A Delsarte–Yudin test of an eigenspace embedding of the block graph of a Steiner system S(2, 3, 25) as a ground state of 1/(r² + 1)² on S²³

N = 100 classical particles lie on the unit sphere in ℝ²⁴, and r is the chord between two. The energy E sums 1/(r² + 1)² over all 4950 pairs, and E₀ is its minimum. The candidate is the vertices of the block graph of a Steiner system S(2, 3, 25), which is distance-regular with intersection array {33, 18; 1, 9}, projected on the eigenspace 8 of its adjacency matrix and normalized.

Bounds are rounded outwards (lower ones down, upper ones up). Unlike other decimals, differences from a bound (also as percentages) use its printed value.

A vertex has 33, 66 others at graph distances 1, 2. The eigenvalue equation for the inner products t_i at distance i reads 33t₁ = 8, 1 + 14t₁ + 18t₂ = 8t₁, so they are 8/33, −3/22. Their squares sum to 25/6 over all vertices, which confirms the dimension 100/(25/6) = 24.

With t = x·y = 1 − r²/2, a pair has f(t) = 1/(3 − 2t)². The zonal polynomials of S²³ are P₁ = t, P₂ = (24t² − 1)/23, P₃ = (26t³ − 3t)/23, P₄ = (728t⁴ − 156t² + 3)/575, … Decimals are calculated from unrounded values, and then rounded.
t | partners n | f | P₂ | P₃ | P₄
−3/22 | 66 | 121/1296 | −67/2783 | 1827/122452 | 411/673486
8/33 | 33 | 1089/6889 | 149/8349 | −12824/826551 | −0.0063542
So E/N = ½ Σ n f = 5.68931. The candidate's structure factors S_k = 1 + Σ n P_k are S₁ = 0, S₂ = 0, S₃ = 73775/50094, S₄ = 686525/826551, so it's a 2-design. Any configuration's S_k are sums of squares, and for h = Σ c_k P_k,
2E/N = 100c₀ − h(1) + Σ n (f − h) + Σ_(k≥1) c_k S_k.
A bound needs h ≤ f and c₁, c₂, … ≥ 0.

Interpolating f at its own −3/22, −3/22, 8/33, 8/33 gives Newton coefficients 121/1296, 1331/11664, 0.149775, 0.166042, and h = 0.117412 + 0.166228 P₁ + 0.148356 P₂ + 0.146883 P₃. It proves E₀/N ≥ 5.5811, and misses the candidate by (c₃S₃)/2 ≈ 0.108.

In an ideal 3-design, the 99 partners would have Σt = −1, Σt² = 19/6, Σt³ = −1. Gauss quadrature puts them at the roots of 450t² + 138t − 13, that is at −0.3822, 0.0756, with weights 18.53, 80.47. Let h touch f nearby. The divided differences of f at −1/3, −1/3, 0, 0 are
order 0: 9/121, 9/121, 1/9, 1/9
order 1: 108/1331, 40/363, 4/27
order 2: 116/1331, 124/1089
order 3: 320/3993
Newton's products expand as
t + 1/3 = 1/3 + P₁
(t + 1/3)² = 11/72 + (2/3) P₁ + (23/24) P₂
(t + 1/3)²t = 1/36 + (53/234) P₁ + (23/36) P₂ + (23/26) P₃
So h = 8407/71874 + (73532/467181) P₁ + (9683/71874) P₂ + (3680/51909) P₃. The slack f − h = (4/3993)(t + 1/3)²t²(153 − 80t)/(3/2 − t)² is nonnegative on [−1, 1). Hence E₀/N ≥ (100c₀ − h(1))/2 = (100 × 8407/71874 − 17249/35937)/2, and
5.6084 ≤ E₀/N ≤ 5.6894.

These bounds differ by 0.0810, which is 55% of the 0.146 saved over random positions. Of the slack, 1.8% comes from t = −3/22, 33.6% from t = 8/33 and 64.6% from S₃. The candidate is not a ground state: numerical descent reaches a verified E/N ≤ 5.6167, which is below the candidate's E/N by 0.0726, or 90% of the gap. So 5.6084 ≤ E₀/N ≤ 5.6167.

Lower degrees give 5.42 (degree 1, contacts at −0.01) and 5.54 (degree 2, contacts at −1, 0.022).